Is Seidl's plan optimal for two electrons with a softened Coulomb repulsion?

On a continuous line, the unit cells from x = 0 to 10 have constant densities ρ = A 0.2, B 0.35, C 0.5, D 0.3, E 0.2, F 0.15, G 0.1, H 0.1, J 0.05, K 0.05. Pairs at distance d repel with w = 1/√(d² + 9). V is the least mean repulsion of any plan, a joint distribution of the 2 positions with density ρ.

Bounds on V are rounded outwards (lower ones down, upper ones up), and percentages come from the printed numbers. Numbers after “at least” are rounded down, and those after “within” up, as is the constant κ.

With ∫xρ = 6.95 and ∫x²ρ ≈ 34.37, the mean d² of a pair is at most 2(34.37 − 48.3/2) ≈ 20.4, which would need a fixed centre of mass. As w is falling and convex in d², V ≥ 0.184.

The running totals of ρ are 0.2, 0.55, 1.05, 1.35, 1.55, 1.7, 1.8, 1.9, 1.95, 2. Seidl's plan puts particles where they reach t and t + 1, for t uniform in (0, 1), moving linearly through
t | positions | repulsion, at the unrounded positions
0 | 0, 2.9 | 0.240
0.05 | 0.25, 3 | 0.246
0.2 | 1, 3.5 | 0.256
0.35 | 1.43, 4 | 0.253
0.55 | 2, 5 | 0.236
0.7 | 2.3, 6 | 0.210
0.8 | 2.5, 7 | 0.185
0.9 | 2.7, 8 | 0.164
0.95 | 2.8, 9 | 0.145
1 | 2.9, 10 | 0.130
Integrating over t gives V ≤ 0.2218940. The plan would be optimal if w were convex in d, but w is concave below d ≈ 2.12. The tangent at d = 3.82 stays under w down to 0, and using it on that stretch makes w convex and gives V ≥ 0.2191198. The two differ because neighbours come within 2.50.

A plan on cell centres becomes a continuous one, with the same distances, when all particles slide together across their cells. This one gives V ≤ 0.2235:
probability | cells | d | repulsion, rounded
0.2 | AD | 3 | 0.2357
0.1 | BD | 2 | 0.2774
0.2 | BE | 3 | 0.2357
0.05 | BF | 4 | 0.2000
0.05 | CC | 0 | 0.3333
0.1 | CF | 3 | 0.2357
0.1 | CG | 4 | 0.2000
0.1 | CH | 5 | 0.1715
0.05 | CJ | 6 | 0.1491
0.05 | CK | 7 | 0.1313

For a lower bound, take any plan and round each coordinate up or down at random, independently and without bias, to a mesh of spacing h. That adds a variance of h²/6 on average, so if w″ ≤ κ the repulsion rises by at most κh²/6 for each pair. Here w″ peaks at d² = 13.5, and κ = 0.0075 suffices. Whatever the plan, each cell's weight goes equally to its ends, giving node occupations m. So for any potential u on the nodes, the rounded plan costs at least the mesh bound, Σmu + min(repulsion − Σu), minimized over all their configurations. For h = 1, with an optimal u rounded:
x = 0, 1, 2, 3, 4, 5, 6, 7, 8, 9, 10: m = 0.1, 0.275, 0.425, 0.4, 0.25, 0.175, 0.125, 0.1, 0.075, 0.05, 0.025; u = 0.1044, 0.1439, 0.1796, 0.202, 0.1625, 0.1268, 0.0911, 0.0626, 0.0402, 0.0178, 0
Rounded down, Σmu is 0.29151 and the minimum is −0.07073, with particles at 2 and 8.

Finer meshes, with upper bounds from sliding plans across cells of side h (the best of which stands for V in gap/V), give
h | nodes | mesh bound | κh²/6, rounded up | V ≥ | V ≤ | gap/V | time
1 | 11 | 0.2207 | 0.0013 | 0.2194 | 0.2235 | 1.9% | 0.01 s
1/2 | 21 | 0.22111 | 0.00032 | 0.22079 | 0.22198 | 0.54% | 0.01 s
1/4 | 41 | 0.22125 | 0.00008 | 0.22117 | 0.22151 | 0.15% | 0.02 s
1/8 | 81 | 0.221313 | 0.000020 | 0.221293 | 0.221381 | 0.040% | 0.02 s
1/16 | 161 | 0.2213296 | 0.0000049 | 0.2213247 | 0.2213457 | 0.0095% | 0.07 s
1/32 | 321 | 0.2213334 | 0.0000013 | 0.2213321 | 0.2213377 | 0.0025% | 0.2 s

In the finest mesh plan, particles can coincide, and the centre of mass has variance 1.5, against 1.7 in Seidl's. A particle's mean distance to its nearest neighbour, by its cell, is (uncertified)
cell | A | B | C | D | E | F | G | H | J | K
Seidl's plan | 2.67 | 2.68 | 4.33 | 2.58 | 2.79 | 3.35 | 4.10 | 4.90 | 5.75 | 6.65
mesh plan | 2.92 | 3.03 | 3.71 | 2.66 | 3.00 | 3.52 | 4.25 | 5.05 | 5.90 | 6.80

The best of these bounds are 0.2213321 ≤ V ≤ 0.2213377, so Seidl's plan is too high by at least 0.25%. Changing the range in w = 1/√(d² + s), and taking the better of the mesh h = 1/16 and the bounds from Seidl's plan:
s | V ≥ | V ≤ | Seidl's plan | which is
1 | 0.2956 | 0.2957 | 0.2957 | optimal, as the tangent at d = 1.28 leaves w unchanged at all its distances
4 | 0.259540 | 0.259542 | 0.259542 | within 0.00078%, but not proved optimal
25 | 0.16189 | 0.16191 | 0.16422 | too high by at least 1.4%
81 | 0.10163 | 0.10164 | 0.10321 | too high by at least 1.5%